Certified bond orders and spin correlations of a C₁₂H₁₂ hydrocarbon with one square in the Hubbard model

The molecule is C₁₂H₁₂, with the SMILES C=CC(=C)C1=C(C=C)C=C1C=C. Its 12 carbons, numbered in that order, have one π orbital each, and the 12 bonds are 1–2–3–4, 5–6–7–8, 9–10–11–12, 3–5, 5–10 and 6–9. The Hamiltonian is H = −t Σ hᵢⱼ + U Σ nᵢ↑nᵢ↓, where hᵢⱼ = Σσ (c†ᵢσ cⱼσ + h.c.) hops along a bond. Here t = 1 and U = 2, so energies are in units of t.

Consider the lowest state of this finite lattice model with 12 π electrons and total spin S = Sᶻ = 0, or the equal mixture if there are several. We bound its expectation values of 11 local operators X, such as h₁₂, n₄↑n₄↓ and S₁·S₂. A bond's order is ⟨hᵢⱼ⟩/2.

Bounds are rounded outwards (lower ones down, upper ones up, after a tiny safety margin that can shift even round values). Ratios and percentages come from the printed numbers.

The Hückel levels are ±2.436, ±1.679, ±1.414, ±0.893, ±0.671 and 0 (twice), so 12 free electrons leave an open shell, with two in the two orbitals at 0. A Lanczos vector of spin 0 over 853,776 determinants shows that the lowest singlet has ⟨H⟩ ≤ −9.5185, against −8.7696 for the best determinant found, a correlation energy of 0.7489. So that singlet's ⟨X⟩ lies between the least and greatest values over all moments that obey its ceiling on ⟨H⟩, make ⟨A†B⟩ a positive semidefinite matrix, and have ⟨A†Z⟩ = 0 for Z = Σnᵢ − 12 and the total Sᶻ and S⁺. They are also invariant under spin rotations, particle–hole conjugation and the symmetry (6↔10, 7↔11, 8↔12). A and B run over 1, cᵢσ, nᵢ, nᵢ↑nᵢ↓, cᵢ↑cᵢ↓ and the spins Sᵢ and the families below, together with adjoints, spin-rotated images and i ↔ j.

level | added | moments | ⟨H⟩ ≥ | room under the ceiling | room/correlation energy | seconds for all X
1 | nᵢ↓cᵢ↑ on the 12 atoms | 258 | −10.1971 | 0.6786 | 91% | 2.5
2 | Sᶻᵢcⱼ↑ + S⁻ᵢcⱼ↓ on the 12 bonds; Sᶻᵢcₖ↑ + S⁻ᵢcₖ↓ on the 14 pairs i, k two bonds apart | 855 | −9.6914 | 0.1729 | 23% | 22
3 | c†ⱼ↓cᵢ↑cᵢ↓ on the 12 bonds; c†ᵢσ cⱼσ′ and cᵢσ cⱼσ′ on the 12 bonds; nᵢcⱼ↑ on the 12 bonds | 1992 | −9.6472 | 0.1287 | 17% | 150
4 | stationarity conditions, ⟨[H, A†B]⟩ = 0, true of any eigenstate, for A and B of the form cᵢ↑ or nᵢ↓cᵢ↑ | 1992 | −9.6371 | 0.1186 | 16% | 160

Each end of each interval on ⟨X⟩ has its own verified certificate.

X | level 1 | level 2 | level 3 | level 4 | symmetry-averaged trial state
h₁₂ | [0.37, 2.01] | [1.13, 1.93] | [1.219, 1.901] | [1.429, 1.709] | 1.658
h₂₃ | [−0.22, 1.68] | [0.26, 1.28] | [0.333, 1.206] | [0.593, 0.936] | 0.758
h₃₄ | [0.07, 1.95] | [0.69, 1.75] | [0.801, 1.709] | [1.005, 1.568] | 1.370
h₃₅ | [−0.15, 1.77] | [0.44, 1.49] | [0.512, 1.417] | [0.661, 1.222] | 0.945
h₅₆ | [0.10, 1.29] | [0.48, 1.10] | [0.533, 1.061] | [0.663, 0.921] | 0.802
h₁₂ − h₂₃ | [−1.02, 2.11] | [−0.01, 1.58] | [0.126, 1.493] | [0.518, 1.101] | 0.900
n₃↑n₃↓ | [0.03, 0.40] | [0.107, 0.270] | [0.116, 0.259] | [0.166, 0.213] | 0.185
n₄↑n₄↓ | [0.00, 0.42] | [0.034, 0.232] | [0.044, 0.216] | [0.083, 0.172] | 0.126
S₁·S₂ | [−0.73, 0.73] | [−0.61, −0.25] | [−0.585, −0.293] | [−0.481, −0.363] | −0.458
S₂·S₃ | [−0.67, 0.67] | [−0.29, 0.07] | [−0.258, 0.042] | [−0.178, 0.004] | −0.089
S₅·S₉ | [−0.70, 0.70] | [−0.10, 0.17] | [−0.057, 0.163] | [−0.039, 0.145] | 0.095

Level 3 proves that bond 1–2 has a higher order than 2–3. No level proves that the spins on atoms 5 and 9 are ferromagnetically correlated, as in the trial state. Subtracting level 4's intervals of h₁₂ and h₂₃ would give [0.493, 1.116], 1.07 times as wide as bounding the difference itself. Stationarity narrows the intervals by 16% for S₅·S₉ up to 67% for n₃↑n₃↓.

A worse trial state raises the ceiling. At level 3 the interval for h₂₃ then grows like this:

ceiling raised by | room | interval | width/√room
0 | 0.1287 | [0.333, 1.206] | 2.4
0.1 | 0.2287 | [0.184, 1.339] | 2.4
0.4 | 0.5287 | [−0.127, 1.589] | 2.4
2 | 2.1287 | [−1.041, 1.995] | 2.1

From the first row to the third, the width goes as the room to the power 0.48, near the ½ expected if the least energy at fixed ⟨X⟩ is quadratic in ⟨X⟩.